Magnetization curves of an Ising model on the Shastry–Sutherland lattice, with J₁, J₂, J₃ and J₆

The infinite Shastry–Sutherland lattice has sites (1,−2), (−2,−1), (2,1), (−1,2), repeated with periods (6,0) and (0,6), with metric R² = x² + y². Each site has a spin σ = ±1, and H = Σ J σᵢσⱼ, counting each pair once, with couplings labelled by symmetry class.

class | R² | example | pairs per site
1 | 8 | (4,−1) to (2,1) | 1/2
2 | 10 | (2,1) to (−1,2) | 2
3 | 20 | (−2,−1) to (2,1) | 1
6 | 36 | (−4,1) to (2,1) | 2

Bound the least energy per site E₀ at each magnetization M from 0 to 1, for (J₁, J₂, J₃, J₆) = (−10, 10, 2, 5), (10, 5, −6, 4), (6, 3, 6, 5) and (20, 18, 1, 1).

With spatial averages M = ⟨σ⟩ and C = ⟨σᵢσⱼ⟩, the energy per site is E = (1/2)J₁C₁ + 2J₂C₂ + J₃C₃ + 2J₆C₆. An inequality that holds in every state of a small cluster can be averaged over all the cluster's symmetry images. That makes it a linear constraint on these moments in any configuration, periodic or not. Below, a, b, c, … are the values on a cluster's sites, in order, and brackets give the classes of their pairs. Coexisting domains of two structures attain the chord between their points (M, E). Kanamori's method proves a chord to be E₀ by writing E minus the chord as a sum of nonnegative terms.

For (−10, 10, 2, 5), E = −5C₁ + 20C₂ + 2C₃ + 10C₆. A search of periodic cells suggests these structures, with moments (M, C₁, C₂, C₃, C₆):
I: σ = −1 only where x − y ≡ 1 mod 4 (8-site cell); (0, 1, 0, −1, −1); E = −17
II: σ = −1 only where x − y ≡ 0, 1, 8 mod 9 (12-site cell); (1/3, 1/3, −1/3, 1/3, −1/3); E = −11
III: σ = −1 only where x + y ≡ 3 mod 12 (8-site cell); (1/2, 1, 0, 0, 0); E = −5
IV: σ = +1 everywhere; (1, 1, 1, 1, 1); E = 27

On the pair a (−4,1), b (2,1) [in class 6], L₁ = ⟨(1−a)(1−b)⟩ = 1 − 2M + C₆ ≥ 0.
On the triangle a (1,−2), b (−1,2), c (1,4) [bc in class 1; ab in 3; ac in 6], ⟨(a−b+c)²⟩ = 3 − 2C₁ − 2C₃ + 2C₆ ≥ 1, as the sum is odd, so L₂ = 1 − C₁ − C₃ + C₆ ≥ 0.
On (1,−2), (2,1), (1,4) [ab, bc in 2; ac in 6], (a+b+c)² ≥ 1 gives L₃ = 1 + 2C₂ + C₆ ≥ 0.
On the square a (1,−2), b (−2,−1), c (2,1), d (−1,2) [ab, ac, bd, cd in 2; ad, bc in 3], ⟨(a+b+c+d−1)²⟩ = 5 − 8M + 8C₂ + 4C₃ ≥ 1, so L₄ = 1 − 2M + 2C₂ + C₃ ≥ 0.
Chord I–II is exact, as E − (18M − 17) = 2L₁ + 5L₂ + 3L₃ + 7L₄ ≥ 0.
On (2,1), (−1,2) [in class 2], L₅ = ⟨(1−a)(1−b)⟩ = 1 − 2M + C₂ ≥ 0.
Chord II–III is exact, as E − (36M − 23) = 5L₁ + 5L₂ + 7L₄ + 6L₅ ≥ 0.
On (−2,−1), (2,1) [in class 3], L₆ = ⟨(1−a)(1−b)⟩ = 1 − 2M + C₃ ≥ 0.
Chord III–IV is exact, as E − (64M − 37) = 10L₁ + 20L₅ + 2L₆ + 5(1 − C₁) ≥ 0.

So in a field, with energy E − hM, M = 0 for 0 < h < 18, M = 1/3 for 18 < h < 36, M = 1/2 for 36 < h < 64 and M = 1 for h > 64. A linear program at fixed M also bounds E₀, starting from the range that the one-site moment leaves each term alone (Fréchet's inequalities). The table gives its bound at the M of I, II and III as larger clusters are admitted, and the worst gap there, relative to the 17 by which I beats a random arrangement with the same M, which has E = 0.

M | 0 | 1/3 | 1/2 | gap
each term alone (Fréchet) | −37 | −47/3 | −5 | 118%
plus L on ≤ 3 sites | −17 | −47/3 | −5 | 27%
plus L on ≤ 4 sites | −17 | −11 | −5 | 0

For (10, 5, −6, 4), E = 5C₁ + 10C₂ − 6C₃ + 8C₆. The candidates are:
V: σ = −1 only where 3x − y ≡ 1, 11 mod 12 (8-site cell); (0, −1, 0, 1, −1); E = −19
VI: σ = −1 only where x − y ≡ 1, 11 mod 12 (8-site cell); (1/2, 0, 0, 1, 0); E = −6
IV: M = 1, E = 17

On (4,−1), (2,1) [in class 1], L₇ = ⟨(1−a)(1−b)⟩ = 1 − 2M + C₁ ≥ 0.
On a (1,−2), b (4,−1), c (2,1), d (−1,2), e (1,4) [bc, de in 1; ab, ac, cd, ce in 2; ad in 3; bd, be in a further class 5, with R² = 34; ae in 6], ⟨(2a+b+c−d+e−1)²⟩ = 9 − 8M + 8C₂ − 4C₃ + 4C₆ ≥ 1, so L₈ = 2 − 2M + 2C₂ − C₃ + C₆ ≥ 0.
Chord V–VI is exact, as E − (26M − 19) = 3L₁ + 5L₇ + 5L₈ + (1 − C₃) ≥ 0.
Chord VI–IV is exact, as E − (46M − 29) = 8L₁ + 10L₅ + 5L₇ + 6(1 − C₃) ≥ 0.
So M = 0 for 0 < h < 26, M = 1/2 for 26 < h < 46 and M = 1 for h > 46.

For (6, 3, 6, 5), E = 3C₁ + 6C₂ + 6C₃ + 10C₆. The candidates are:
I: M = 0, E = −13
VII: σ = −1 only where x − y ≡ 1, 3, 11, 15, 19, 27, 29 mod 36 (24-site cell); (1/6, 1/3, 0, −2/3, −2/3); E = −29/3
VIII: σ = −1 only at (4,−7), (−4,−5), (−7,−4), (1,−2), (10,−1), (2,1), (5,2), (−5,4), (−2,5), (8,7), (−1,8), (7,10), with periods (18,0), (0,18) (36-site cell); (1/3, −1/3, 1/9, −1/3, −1/3); E = −17/3
IX: σ = −1 only at (4,−7), (−1,−4), (7,−2), (2,1), (−7,2), (−2,5), (8,7), (−5,10), with periods (18,0), (0,18) (36-site cell); (5/9, 1/9, 1/9, 1/9, 1/9); E = 25/9
IV: M = 1, E = 25

On the sites of L₂, (a+b+c)² ≥ 1 gives L₉ = 1 + C₁ + C₃ + C₆ ≥ 0.
Chord I–VII is exact, as E − (20M − 13) = 7L₁ + 3L₄ + 3L₉ ≥ 0.
On a (1,−2), b (−2,−1), c (4,−1), d (2,1), e (−1,2), f (1,4), g (4,5), add these lines, whose means follow the arrows:
  −f − 2(a + e) − 3g − 4(b + c + d) → −20M
  3cd + ef → 4C₁
  3fg + ab + ac + ad + be + de + df → 9C₂
  3(bd + dg) + 2ae → 8C₃
  3(bc + cg) + af → 7C₆
  ce + cf − 2bf → 0, in class 5
Over 2⁷ states the least sum is −12, so L₁₀ = 12 − 20M + 4C₁ + 9C₂ + 8C₃ + 7C₆ ≥ 0.
Chord VII–VIII is exact, as E − (24M − 41/3) = 5L₁ + (1/3)L₆ + (1/3)L₉ + (2/3)L₁₀ ≥ 0.
On a (1,−2), b (−2,−1), c (4,−1), d (2,1), e (−1,2), f (4,5), add:
  −f − 3e − 4(a + b + c + d) → −20M
  2cd → 2C₁
  2(ab + ac + ad + be) + de → 9C₂
  2(ae + bd) + df → 5C₃
  2bc + cf → 3C₆
  ce − ef → 0, in class 5
Over 2⁶ states the least sum is −9, so L₁₁ = 9 − 20M + 2C₁ + 9C₂ + 5C₃ + 3C₆ ≥ 0.
Chord VIII–IX is exact, as E − (38M − 55/3) = 8L₁ + (8/3)L₆ + (5/3)L₇ + (2/3)L₁₁ ≥ 0.
Chord IX–IV is exact, as E − (50M − 25) = 10L₁ + 6L₅ + 6L₆ + 3L₇ ≥ 0.
So M = 0 for 0 < h < 20, M = 1/6 for 20 < h < 24, M = 1/3 for 24 < h < 38, M = 5/9 for 38 < h < 50 and M = 1 for h > 50. At M = 0 the linear program's bound, with Fréchet's inequalities always kept, drops from −13 to −43/3 without L₉. No other single L matters there.

For (20, 18, 1, 1), E = 10C₁ + 36C₂ + C₃ + 2C₆. The candidates are:
X: σ = −1 only where x ≡ 1 mod 2 (4-site cell); (0, 1, −1, 1, 1); E = −23
XI: σ = −1 only where y ≡ 1, 5 mod 9 (12-site cell); (1/3, −1/3, −1/3, 1/3, 1/3); E = −43/3
XII: σ = −1 only where 4x + 3y ≡ 1, 2, 4, 5, 13, 23 mod 30 (20-site cell); (2/5, −1/5, −1/5, 2/5, 0); E = −44/5
XIII: σ = −1 only where 2x + 3y ≡ 1, 11, 16, 20 mod 24 (16-site cell); (1/2, 0, 0, 1/4, 0); E = 1/4
IX: M = 5/9, E = 49/9
IV: M = 1, E = 49

On (2,1), (−1,2), (1,4) [bc in 1; ab, ac in 2], (a+b+c)² ≥ 1 gives L₁₂ = 1 + C₁ + 2C₂ ≥ 0.
On a (1,−2), b (4,−1), c (2,1), d (−1,2), e (5,2), add:
  −(a + b + c + e) → −4M
  bc → C₁
  ab + ac + be + ce → 4C₂
  −ad → −C₃
  de → C₆
Over 2⁵ states the least sum is −3, so L₁₃ = 3 − 4M + C₁ + 4C₂ − C₃ + C₆ ≥ 0.
Chord X–XI is exact, as E − (26M − 23) = 3L₄ + 6L₅ + 8L₁₂ + 2L₁₃ ≥ 0.
On (4,−1), (−1,2), (1,4) [bc in 1; ab, ac in 5], (b+c−a)² ≥ 1 gives 1 + C₁ − 2C₅ ≥ 0. On a (1,−2), b (−2,−1), c (2,1), d (−1,2), e (1,4) [de in 1; ab, ac, bd, cd, ce in 2; ad, bc in 3; be in 5; ae in 6], ⟨(a+b+c+d+e−2)²⟩ = 9 − 20M + 2C₁ + 10C₂ + 4C₃ + 2C₆ + 2C₅ ≥ 1, so 4 − 10M + C₁ + 5C₂ + 2C₃ + C₆ + C₅ ≥ 0. Adding these two with weights 1 and 2 cancels C₅ and leaves L₁₄ = 9 − 20M + 3C₁ + 10C₂ + 4C₃ + 2C₆ ≥ 0.
Chord XI–XII is exact, as E − (83M − 42) = 27L₅ + (15/2)L₇ + L₁₃ + (1/2)L₁₄ ≥ 0.
On a cluster of 12 sites, optimized weights (not listed), checked on all 2¹² states, give L₁₅ = 31 − 64M + 7C₁ + 28C₂ + 4C₃ + 10C₆ ≥ 0.
Chord XII–XIII is exact, as E − ((181/2)M − 45) = (241/8)L₅ + (17/2)L₇ + (1/16)L₁₄ + (3/16)L₁₅ ≥ 0.
Chord XIII–IX is exact, as E − ((187/2)M − 93/2) = (3/2)L₁ + (67/2)L₅ + (37/4)L₇ + (1/4)L₁₄ ≥ 0.
Chord IX–IV is exact, as E − (98M − 49) = 2L₁ + 36L₅ + L₆ + 10L₇ ≥ 0.
So M = 0 for 0 < h < 26, M = 1/3 for 26 < h < 83, M = 2/5 for 83 < h < 181/2, M = 1/2 for 181/2 < h < 187/2, M = 5/9 for 187/2 < h < 98 and M = 1 for h > 98. At M = 0 the linear program's bound drops from −23 to −25 without L₄ and −95/3 without L₁₂. No other single L matters there.

The searches whose results were kept took 2 s.